Bounds on the spin states of a dimer of e_g ions with three electrons

The cluster has four orbitals and three electrons, with model parameters in eV:
- ions A and B: orbitals z² and x²−y² at ε = 0, with z² raised by 0.3; U = 4, J = 0.8
Each atom has Σ εᵢnᵢ + U Σ nᵢ↑nᵢ↓, plus Kanamori's (U − 5J/2)nᵢnⱼ − 2J Sᵢ·Sⱼ + J(c†ᵢ↑c†ᵢ↓cⱼ↓cⱼ↑ + h.c.) for each pair of its orbitals. The hopping −t Σσ (c†ᵢσ cⱼσ + h.c.) has t = 1 for A(z²)–B(z²); t = 0.25 for A(x²−y²)–B(x²−y²).

E(S) is this finite model's lowest energy with total spin S, measured from 1.9 eV, the rounded minimum without hopping. Which spin is lowest, and how much of the Hilbert space does a proof need?

Bounds are rounded outwards (lower ones down, upper ones up, after a tiny safety margin that can shift even round values). Unless stated otherwise, differences and percentages come from the printed numbers, and those marked ≤ are rounded up.

Write n(s) for an atom with n electrons and spin s. The atomic multiplets used below are
- A and B: 0(0) at 0; 1(1/2) at 0 and 0.3; 2(1) at 1.9; 2(0) at 3.446, 3.5 and 5.154; 3(1/2) at 8.3

Sort the states of spin S into classes by the multiplet on each atom, merging classes that differ by a symmetry of the bond pattern. If a state's parts have lengths xₖ, then ⟨H⟩ ≥ Σ fₖxₖ² − 2Σ τₖₗxₖxₗ, where fₖ is class k's atomic energy and τₖₗ, for l < k, is the norm of the hopping between two classes. So this comparison matrix's lowest eigenvalue bounds E(S) from below. H also conserves the parity of the electron count in each of {A(z²), B(z²)} and {A(x²−y²), B(x²−y²)}, so each parity sector can have its own matrix, and E(S) is at least the least of their bounds. Numerically a lowest state lies in (odd, even) for S = 1/2 and 3/2. There the matrix has five classes for S = 1/2 and one class for S = 3/2. Hopping within a class lowers f by the amount shown.

class | A B | f | τ to earlier rows, S = 1/2 | τ to earlier rows, S = 3/2 | x² at the bound, S = 3/2 | true weight
1 | 2(1) 1(1/2) | 0 | 0.500 within | 1.00 within | 1.000 | 1.000
2 | 2(0) 1(1/2) | 1.6 | 0.866 to 1, 0.500 within | no such state | – | –
3 | 2(0) 1(1/2) | 1.846 | 0.252 to 1, 0.145 to 2, 0.324 within | no such state | – | –
4 | 2(0) 1(1/2) | 3.554 | 0.174 to 1, 0.101 to 2, 0.468 to 3, 0.676 within | no such state | – | –
5 | 3(1/2) 0(0) | 6.4 | 0.306 to 1, 0.177 to 2, 0.822 to 3, 0.570 to 4 | no such state | – | –

With their entries unrounded, the matrices' lowest eigenvalues are at least −0.9652 and −1.0001. Next, keep all states below a cut in f. Alone they give an upper bound. Keeping their coupling to the rest, whose own block is replaced by floors from its comparison matrix, gives a lower bound. For S = 3/2 the cuts keep 4, 4 and 4 of 4 states. The last row is a verified diagonalization, and the others took 0.06 s in all.

method | E(1/2) | E(3/2)
classes by charge alone | ≥ −1.077 | ≥ −1.001
classes by multiplet | ≥ −0.966 | ≥ −1.001
classes by multiplet and parity | ≥ −0.966 | ≥ −1.001
cut at 1 eV | [−0.966, −0.499] | [−1.001, −0.999]
cut at 3 eV | [−0.837, −0.789] | [−1.001, −0.999]
cut at 6 eV | [−0.831, −0.800] | [−1.001, −0.999]
all states | [−0.8305, −0.8304] | [−1.0001, −0.9999]

For S = 3/2 the multiplet bound in the sector shown is tight to 10⁻⁶ eV before rounding. The ground state is a quartet, and the doublet is 169.4 to 169.7 meV higher. Given its upper bound, the rows down to classes by multiplet already exclude the other spin shown.

With every hopping scaled, the bound by multiplet and parity and a numerical eigenvector give these brackets.

factor | E(1/2) | E(3/2) | width/|E(3/2)|
0.25 | [−0.1582, −0.1540] | [−0.25001, −0.24999] | ≤0.01%
0.5 | [−0.380, −0.352] | [−0.50001, −0.49999] | ≤0.01%
1.5 | [−1.682, −1.562] | [−1.50001, −1.49999] | ≤0.01%
2 | [−2.701, −2.525] | [−2.00001, −1.99999] | ≤0.01%